Dicke model of 4 qubits with a diamagnetic term

N = 4 qubits with Pauli matrices X, Y, Z couple to an untruncated mode through q = a + a† and y = ΣXᵢ/√N. In units of a's quantum,
H = a†a + 0.75ΣZᵢ + 0.1q² + qy.
Enclose the ground energy E over all spin sectors, and ⟨q²⟩.

Bounds are rounded outwards (lower ones down, upper ones up), and product states' energies are rounded up. Gaps come from the printed numbers.

With |A|² = A†A, a†a = |a − a†|²/4 + q²/4 − 1/2, so the commuting coordinates x = (q, y) have the potential xᵀKx/4, with K = [1.4, 2; 2, 0]. The qubits' splitting is Δ = 1.5. If their total spin were an oscillator (Holstein–Primakoff), the squared frequencies would be the eigenvalues of diag(1, 1.5)(K + diag(0, 1.5)), so z² − 3.65z − 2.85 = 0 and z ≈ −0.661, 4.31. A negative root means that ⟨X⟩ = 0 is unstable at large N, so there is no estimate. A product state with ⟨X⟩ = 0.851, and each mode in its best Gaussian state, gives E ≤ −3.553. Ritz's method on 405 permutation-symmetric states about ⟨X⟩ = 0 gives E ≤ −3.671, a gain of C ≈ 0.118.

From below, subtract |A|²/4 for one operator A on each mode and each qubit, as if the ground state were a Gaussian in x.
For a: A = (a − a†) + 0.93q + 1.24y. Its commutator leaves (0.93 − 1)/2 = −0.035.
For a qubit: A = −icY + 1.7(X − y/√4) + (0.73q + 1.16y)/√4. Its own X has the weight 1.7 + (1.16 − 1.7)/4 = 1.565, so c = 1.5/1.565 ≈ 0.95847 makes the commutator supply 0.75Z. In the sum over the group, Σ(X − y/√N)² = N − y² and its cross terms cancel, so the group costs 4(c² + 1.7²)/4 ≤ 3.809.
Let W's rows be the linear forms in x that end each A. What is left of K is
K + diag(0, 1.7²) − WᵀW = [0.0022, 0; 0, 0.0068].
That is positive semidefinite, with the nonzero pivots 0.0022, 0.0068, so E ≥ −0.035 − 3.809 = −3.844.

With more digits, and with parts of W left out:
restriction | lower bound | gap/C | time
no x in the mode's A (adiabatic) | −4.145 | 4.0 | 10 ms
W diagonal | −4.611 | 8.0 | 10 ms
no q in the qubits' A | −4.066 | 3.3 | 10 ms
no y in the mode's A | −4.104 | 3.7 | 10 ms
no restriction | −3.836 | 1.4 | 10 ms

Re-optimized squares give H + 0.05q² ≥ −3.572 and H − 0.05q² ≥ −4.217. Subtracting E ≤ −3.671 and dividing shows 1.98 ≤ ⟨q²⟩ ≤ 10.92 in the ground state, where a's vacuum has 1.

With one thing changed, and C taken afresh in each row:
change | product state's ⟨X⟩ | its energy | oscillator estimate | E | gap/C
mode–qubit couplings × 0.25 | 0 | −2.908392 | −2.928858 | [−2.928747, −2.928698] | 0.0024
× 0.5 | 0 | −2.9083 | −3.0031 | [−3.0001, −2.9986] | 0.017
× 0.75 | 0.359 | −2.915 | unstable | [−3.190, −3.166] | 0.096
× 1.5 | 0.972 | −6.686 | unstable | [−6.868, −6.702] | 10
× 2 | 0.991 | −11.5337 | unstable | [−11.6528, −11.5388] | 22
each N × 4 | 0.851 | −14.486 | unstable | [−14.766, −14.553] | 3.2
each N × 20 | 0.851 | −72.801 | unstable | [−73.077, −72.865] | 3.3